Critical couplings of the finite-range well (1 − r⁶)², from Birman–Schwinger traces

In the continuum in three dimensions, H = −∇² − g v(r) (ħ = 1, mass ½), with v(r) = (1 − r⁶)² for r < 1 and v = 0 beyond. Bound states with ℓ = 0 appear at couplings g₁ < g₂ < …. Bound the first two from the sums Tₙ = Σⱼ gⱼ⁻ⁿ, then repeat for ℓ = 1 and for ℓ = 2.

Bounds are rounded outwards (lower ones down, upper ones up). Percentages come from the printed numbers.

At zero energy the radial function is f, with f″ + 2f′/r = −g v f and f(0) = 1. It joins 1/r at r = 1 when the Jost function D(g) = f(1) + f′(1) vanishes. In f = Σ(−g)ⁿfₙ, with f₀ = 1, the step from v fₙ to fₙ₊₁ turns r^p into r^(p+2)/((p + 2)(p + 3)). With D = Σ(−g)ⁿdₙ, so that dₙ₊₁ = ∫₀¹ r v fₙ dr:

v f₀ = 1 − 2r⁶ + r¹²
f₁ = r²/6 − r⁸/36 + r¹⁴/210
d₁ = 1/2 − 1/4 + 1/14 = 9/28 ≈ 0.3214286
v f₁ = r²/6 − 13r⁸/36 + 143r¹⁴/630 − 47r²⁰/1260 + r²⁶/210
f₂ = r⁴/120 − 13r¹⁰/3960 + 143r¹⁶/171360 − 47r²²/637560 + r²⁸/170520
d₂ = 1/24 − 13/360 + 143/10080 − 47/27720 + 1/5880 = 1571/86240 ≈ 0.01821660
d₃ ≈ 0.0004218088, d₄ ≈ 5.294149×10⁻⁶, d₅ ≈ 4.165816×10⁻⁸

Decimals are shown rounded, and later steps use unrounded values. D is the determinant Π(1 − g/gⱼ) of a positive kernel, so T₁ = d₁, T₂ = d₁T₁ − 2d₂, and so on by Newton's identities:

T₂ = 81/784 − 1571/43120 = 103/1540 ≈ 0.06688312
T₃ = 927/43120 − 14139/2414720 + 935496491/739273772160 = 398591/23573781 ≈ 0.01690823
T₄ ≈ 0.005434789 − 0.001218383 + 0.0001355814 − 0.00002117659 ≈ 0.004330811
T₅ ≈ 0.001110754

Positivity means Tₙ^(−1/n) < g₁ < Tₙ₋₁/Tₙ. By Bonferroni's inequalities, the first zero of D cut off at order n is a lower bound for odd n and an upper one for even n. A validated node count gives 3.89832735 < g₁ < 3.89832736, and brackets give each printed bound's relative error, from the middle of that interval.

n | Tₙ^(−1/n) | Tₙ₋₁/Tₙ | zero at order n
1 | 3.11 (20%) | none | 3.11 (20%)
2 | 3.866 (0.83%) | 4.81 (23%) | 4.04 (3.6%)
3 | 3.8961 (0.057%) | 3.956 (1.5%) | 3.8923 (0.15%)
4 | 3.89814 (0.0048%) | 3.9042 (0.15%) | 3.89852 (0.0049%)
5 | 3.898310 (0.00045%) | 3.89899 (0.017%) | 3.8983234 (0.00010%)

Four traces also define a 2×2 Ritz problem, (T₁ − gT₂)(T₃ − gT₄) = (T₂ − gT₃)², or g² − 69.28047g + 255.0394 = 0. Its roots G₁ ≈ 3.900903 and G₂ ≈ 65.380 give g₁ ≤ 3.9010, 2.2 times closer than T₃/T₄, and g₂ ≤ 65.4. Taking G₂⁻⁴ ≈ 5.47×10⁻⁸ out of T₄ raises that trace's bound from 3.898142 to g₁ ≥ 3.898154, which removes 6.5% of its error. Taking G₁⁻² ≈ 0.065716 out of T₂ gives g₂ ≥ 29.2, which is 13% below the node count's g₂ ≈ 33.380.

For ℓ = 1, the divisor is (p + 2)(p + 5) and D = f(1) + f′(1)/3:
v f₀ = 1 − 2r⁶ + r¹²
f₁ = r²/10 − r⁸/44 + r¹⁴/238
d₁ = 1/6 − 1/12 + 1/42 = 3/28 ≈ 0.1071429
v f₁ = r²/10 − 49r⁸/220 + 1959r¹⁴/13090 − 163r²⁰/5236 + r²⁶/238
f₂ = r⁴/280 − 49r¹⁰/28600 + 1959r¹⁶/3979360 − 163r²²/2879800 + r²⁸/206584
d₂ = 1/120 − 49/6600 + 653/209440 − 163/345576 + 1/19992 = 290709/80634400 ≈ 0.003605273
d₃ ≈ 0.00005906748, d₄ ≈ 5.720332×10⁻⁷
T₂ = 9/784 − 290709/40317200 = 6147/1439900 ≈ 0.004269046
T₃ = 18441/40317200 − 872127/2257763200 + 45951323729/259315392336000 = 933347/3758629875 ≈ 0.0002483211
T₄ ≈ 0.00002660583 − 0.00001539108 + 6.328659×10⁻⁶ − 2.288133×10⁻⁶ ≈ 0.00001525528
Then g² − 165.9090g + 2420.779 = 0, so 16.001 ≤ g₁ ≤ 16.17 and, from T₂, 47.5 ≤ g₂ ≤ 149.8.

For ℓ = 2, the divisor is (p + 2)(p + 7) and D = f(1) + f′(1)/5:
v f₀ = 1 − 2r⁶ + r¹²
f₁ = r²/14 − r⁸/52 + r¹⁴/266
d₁ = 1/10 − 1/20 + 1/70 = 9/140 ≈ 0.06428571
v f₁ = r²/14 − 59r⁸/364 + 393r¹⁴/3458 − 185r²⁰/6916 + r²⁶/266
f₂ = r⁴/504 − 59r¹⁰/54600 + 131r¹⁶/387296 − 185r²²/4108104 + r²⁸/245784
d₂ = 1/280 − 59/18200 + 393/276640 − 37/152152 + 1/37240 = 163377/106506400 ≈ 0.001533964
d₃ ≈ 0.00001939633, d₄ ≈ 1.526021×10⁻⁷
T₂ = 81/19600 − 163377/53253200 = 81/76076 ≈ 0.001064725
T₃ = 729/10650640 − 1470393/14910896000 + 70279633/1207782576000 = 1511/53918865 ≈ 0.00002802359
T₄ ≈ 1.8015163×10⁻⁶ − 1.6332496×10⁻⁶ + 1.2469067×10⁻⁶ − 6.104086×10⁻⁷ ≈ 8.047648×10⁻⁷
Then g² − 306.1232g + 9336.821 = 0, so 33.38 ≤ g₁ ≤ 34.36 and, from T₂, 67.8 ≤ g₂ ≤ 272.

In these two cases node counts give g₁ ≈ 16.022 and 33.548, and g₂ ≈ 60.016 and 91.785, so g₂/g₁ goes from 8.56 to 3.75 and 2.74. Bargmann's 1/T₁ now falls short of g₁ by 42% and 54%, and T₂^(−1/2) by 4.5% and 8.6%. These intervals don't order the second ℓ = 0 level and the first ℓ = 2 level, which the node count puts at g ≈ 33.380 and 33.548.